Extinction rate of a population with splitting, drift and triplet annihilation

Each site of an infinite chain is empty (0) or holds a particle (1). Strings of adjacent sites change as follows:
1 → 0 at rate 1
010 → 101 at rate 0.25
01 → 10 at rate 2
111 → 000 at rate 1.5
Bound the gap α above the empty state: the supremum of the rates at which the mean particle number decays exponentially from every finite start.

Bounds are rounded outwards (lower ones down, upper ones up). Percentages come from the printed bounds.

Let [w] count the occurrences of a pattern w, with * for any site, and let a prime denote the expected rate of change. Empty sites can be eliminated, as in [10] = [1] − [11]. Then
[1]′ = −0.75[1] − 0.5[11] − 4.25[111]

Lower bounds. These equations need not close. It is enough to find a combination F, at least a multiple of the particle number, with F′ ≤ −γF in every finite configuration; then α ≥ γ.
- F = [1] has F′ = −0.75[1] − 0.5[11] − 4.25[111]. On the configurations 1, 11, 101, 111, 1001, 1011, 1101, 1111, −F′/F is 0.75, 1.00, 0.75, 2.50, 0.75, 0.92, 0.92, 3.25. In general −F′ − 0.75F = 0.5[11] + 4.25[111] ≥ 0, so α ≥ 0.75.

Upper bounds. Ending the process once its particles span more than 3 sites only speeds the decay. The shapes 1, 11, 101, 111 then have the generator G = [[−1.25,0,0.25,0], [2,−4,2,0], [2,2,−6.5,0], [0,2,1,−6.5]]. The vector f = (36, 44, 29, 21) has −Gf = (37.75, 46, 28.5, 19.5) ≤ 1.05f, so α ≤ 1.05. Widths 2, 4, 6, 9, 12 with f optimized give 1.26, 0.936, 0.838, 0.798, 0.7897 (the last in 4 s).

An F with F′ ≥ −γF likewise gives α ≤ γ. Linear programs over the patterns up to each length, verified in integers, give:
length | α ≥ | α ≤ | seconds
1 | 0.750 | 5.50 | 0.2
2 | 0.750 | 2.18 | 0.2
3 | 0.771 | 1.23 | 0.2
4 | 0.7811 | 0.952 | 0.2
5 | 0.7849 | 0.859 | 0.3
6 | 0.7867 | 0.823 | 0.7
8 | 0.7874 | 0.798 | 24

So 0.7874 ≤ α ≤ 0.7897, a width of 0.29% of the upper bound. Counts of single sites reach 95% of the upper bound.